Rydberg blockade on a 7-site fragment of the body-centred cubic lattice, at detuning Δ = 0.5

Among 7 atoms, the blockaded pairs are 1–3, 1–4, 1–5, 1–6, 2–5, 2–6, 3–7, 4–7, 5–7, 6–7. No such pair may be doubly excited. In units of half the Rabi frequency, H = −Σ σˣᵢ − Δk on the allowed configurations, where k counts excited atoms and Δ = 0.5. Bound the lowest energy E₀.

Bounds, including those on Hψ/ψ, ⟨k⟩ and the cliques' levels, are rounded outwards (lower ones down, upper ones up). Widths come from the printed bounds.

Keeping the blockade only inside the cliques {1,3}, {2,6}, {4}, {5,7} enlarges the space, which can only lower the energy. Each clique is then a superatom whose drive grows as √size, with lowest level −(0.5 + √(0.25 + 4×2))/2 > −1.687 and −(0.5 + √(0.25 + 4×1))/2 > −1.281, so E₀ ≥ −3×1.687 − 1.281 = −6.342.

Off-diagonal elements are ≤ 0, so E₀ ≥ min Hψ/ψ for any ψ > 0 (Barta). The N(k) configurations with k excitations leave at most F(k) atoms free to be excited. Take ψ = 0.91ᵏ. Then Hψ/ψ (last column) is lowest for an excited set that leaves the most free:
k | N | such a set | its free atoms | F | −k/0.91 − 0.5k − 0.91F ≥
0 | 1 | {} | {1…7} | 7 | −6.37
1 | 7 | {2} | {1,3,4,7} | 4 | −5.24
2 | 11 | {3,4} | {2,5,6} | 3 | −5.93
3 | 6 | {3,4,5} | {6} | 1 | −5.71
4 | 1 | {3,4,5,6} | {} | 0 | −6.4
So this ψ gives E₀ ≥ −6.40. From above, ψ = 1.1ᵏ weights the rows by N×1.21ᵏ ≈ 1, 8.47, 16.1, 10.6, 2.14. The unrounded weights give ⟨k⟩ ≥ 2.115, so E₀ ≤ −(0.5 + 2/1.1)⟨k⟩ ≤ −4.90.

Now let ψ be any function of k. Barta gives E₀ ≥ −5.78 if every ratio r(k) = ψ(k+1)/ψ(k) has F(k)r(k) ≤ 5.78 − 0.5k − k/r(k−1). Rounding each down:
  r(0) = 5.78/7 → 0.825
  r(1) = (5.78 − 0.5 − 1/0.825)/4 → 1.016
  r(2) = (5.78 − 1 − 2/1.016)/3 → 0.937
  r(3) = (5.78 − 1.5 − 3/0.937)/1 → 1.078
and finally 5.78 − 2 − 4/1.078 ≈ 0.069 ≥ 0. This is a tridiagonal eigenproblem with squared off-diagonals (k+1)F(k) = 7, 8, 9, 4. Rayleigh's upper bound replaces F(k) by its mean (k+1)N(k+1)/N(k), giving 7, 2²×11/7 ≈ 6.29, 3²×6/11 ≈ 4.91, 4²×1/6 ≈ 2.67.

Or each excited atom brings its own factor:
atoms | neighbours | factor | true occupation ≈
2 | 2: {5,6} | 0.67 | 0.06
3, 4 | 3: {1,7} | 1 | 0.60
5, 6 | 5: {1,2,7} | 1 | 0.52
1, 7 | 1: {3,4,5,6} | 0.67 | 0.01
Of the 26 configurations, none is worse than the first of these three:
  none excited, all free: −3×0.67 − 4×1 ≥ −6.010
  {3,4,5,6} excited, none free: −2 − 4/1 ≥ −6.000
  {1,2,7} excited, none free: −1.5 − 3/0.67 ≥ −5.978
So E₀ ≥ −6.010, against −6.40 with one factor.

Barta's and Rayleigh's bounds, each optimized separately, with parameters counted after symmetry and widths relative to the 3.22823 that driving provably gains below −2:
  ψ(k), from the two tridiagonal eigenvalues (4 parameters): [−5.7725, −4.9670], 25%
  a factor per excited atom (4 parameters): [−6.0001, −5.2176], 24%
  × a function of k (7 parameters): [−5.5628, −5.2215], 11%
  × a factor per free atom (11 parameters): [−5.2358, −5.2280], 0.24%
  × second-neighbour pair factors (14 parameters): [−5.22829, −5.22823], 0.0019%
  eigenvector (all 26 configurations): [−5.22824, −5.22823]

Eigenvectors also give E₀ ≥ −4.689 at Δ = 0.25 and −5.8403 at 0.75. By concavity in Δ, the ground state's ⟨k⟩ lies between 4(5.22823 − 4.689) = 2.15692 and 4(5.8403 − 5.22823) = 2.44828.